Energy bounds for the spin-1 transverse-field Ising chain with bonds from the substitution A → AAB, B → BAA

An infinite chain has spins Sₙ of length 1 (ħ = 1). A bond of type A adds −SˣₙSˣₙ₊₁ to H, and one of type B adds −0.5 SˣₙSˣₙ₊₁. Each site adds −0.5 Sᶻₙ. The letters are those of the infinite word that A → AAB, B → BAA generates. Bound the ground-state energy per site, e.

Bounds are rounded outwards (lower ones down, upper ones up). Gaps come from the printed bounds.

The word begins AABAABBAAAABAABBAABAAAAB. The letter counts transform by [[2, 2], [1, 1]], with leading eigenvalue 3, so A and B have frequencies 2/3 and 1/3. Counting longer words in the substituted ones gives theirs likewise. Share each term equally among the windows of three spins that hold it. H is the sum of the windows' operators, so e is at least the mean of their lowest levels.

bonds | frequency | operator | lowest level
AA | 5/12 | −0.5 Sˣ₁Sˣ₂ − 0.5 Sˣ₂Sˣ₃ − (1/6) Sᶻ₁ − (1/6) Sᶻ₂ − (1/6) Sᶻ₃ | −1.0695
AB | 1/4 | −0.5 Sˣ₁Sˣ₂ − 0.25 Sˣ₂Sˣ₃ − (1/6) Sᶻ₁ − (1/6) Sᶻ₂ − (1/6) Sᶻ₃ | −0.8504
BA | 1/4 | −0.25 Sˣ₁Sˣ₂ − 0.5 Sˣ₂Sˣ₃ − (1/6) Sᶻ₁ − (1/6) Sᶻ₂ − (1/6) Sᶻ₃ | −0.8504
BB | 1/12 | −0.25 Sˣ₁Sˣ₂ − 0.25 Sˣ₂Sˣ₃ − (1/6) Sᶻ₁ − (1/6) Sᶻ₂ − (1/6) Sᶻ₃ | −0.6448

So e ≥ −0.9246.

On four spins equal shares give −0.9233. Shares may depend on the word, if they still add up along the chain. These optimized and rounded ones do better:

bonds | frequency | operator | lowest level
AAA | 1/6 | −0.12 Sˣ₁Sˣ₂ − 0.76 Sˣ₂Sˣ₃ − 0.12 Sˣ₃Sˣ₄ − 0.04 Sᶻ₁ − 0.2 Sᶻ₂ − 0.22 Sᶻ₃ − 0.04 Sᶻ₄ | −1.0641
AAB | 1/4 | −0.12 Sˣ₁Sˣ₂ − 0.18 Sˣ₂Sˣ₃ − 0.04 Sᶻ₁ − 0.06 Sᶻ₂ − 0.06 Sᶻ₃ | −0.3229
ABA | 1/6 | −0.7 Sˣ₁Sˣ₂ − 0.5 Sˣ₂Sˣ₃ − 0.7 Sˣ₃Sˣ₄ − 0.18 Sᶻ₁ − 0.4 Sᶻ₂ − 0.4 Sᶻ₃ − 0.18 Sᶻ₄ | −2.0816
ABB | 1/12 | −0.7 Sˣ₁Sˣ₂ − 0.4 Sˣ₂Sˣ₃ − 0.1 Sˣ₃Sˣ₄ − 0.18 Sᶻ₁ − 0.36 Sᶻ₂ − 0.26 Sᶻ₃ − 0.04 Sᶻ₄ | −1.3588
BAA | 1/4 | −0.18 Sˣ₂Sˣ₃ − 0.12 Sˣ₃Sˣ₄ − 0.06 Sᶻ₂ − 0.08 Sᶻ₃ − 0.04 Sᶻ₄ | −0.3280
BBA | 1/12 | −0.1 Sˣ₁Sˣ₂ − 0.4 Sˣ₂Sˣ₃ − 0.7 Sˣ₃Sˣ₄ − 0.04 Sᶻ₁ − 0.24 Sᶻ₂ − 0.36 Sᶻ₃ − 0.18 Sᶻ₄ | −1.3492

So e ≥ −0.9127.

From above, cut the chain into blocks in symmetrized ground states, so that cut bonds average to zero. For example, open blocks have ground energies −1.307 for A, −1.068 for B, −3.373 for AAA, −2.992 for AAB, −2.927 for ABA and −2.585 for ABB. Optimized cuts give e ≤ −0.613 for blocks of up to 2 spins, −0.775 for 4, −0.823 for 6, −0.853 for 8 and −0.868 for 10. With up to six, the main blocks are BAAAA (33% of the spins), AA (25%) and AABAA (17%). After 6 substitutions A and B become blocks of 729 and 729 spins that tile the chain with the frequencies of A and B. On them, matrix-product states of bond dimension 16 have energies of at most −663.78 and −664.28, so the mean energy over the mean length gives e ≤ −0.9107.

In the optimized lower bounds below, each window may pass to the next any operator on their common spins, which can beat the shares printed above. A gap is the distance to −0.9107, as a fraction of |e| ≈ 0.9107.

spins | words | equal shares | gap | optimized | gap | time
3 | 4 | −0.9246 | 1.5% | −0.9139 | 0.35% | 0.2 s
4 | 6 | −0.9233 | 1.4% | −0.91191 | 0.13% | 0.9 s

Hence −0.91191 ≤ e ≤ −0.9107. The lower bound comes from the optimized windows of four spins in this table, by a separate certificate that is not printed.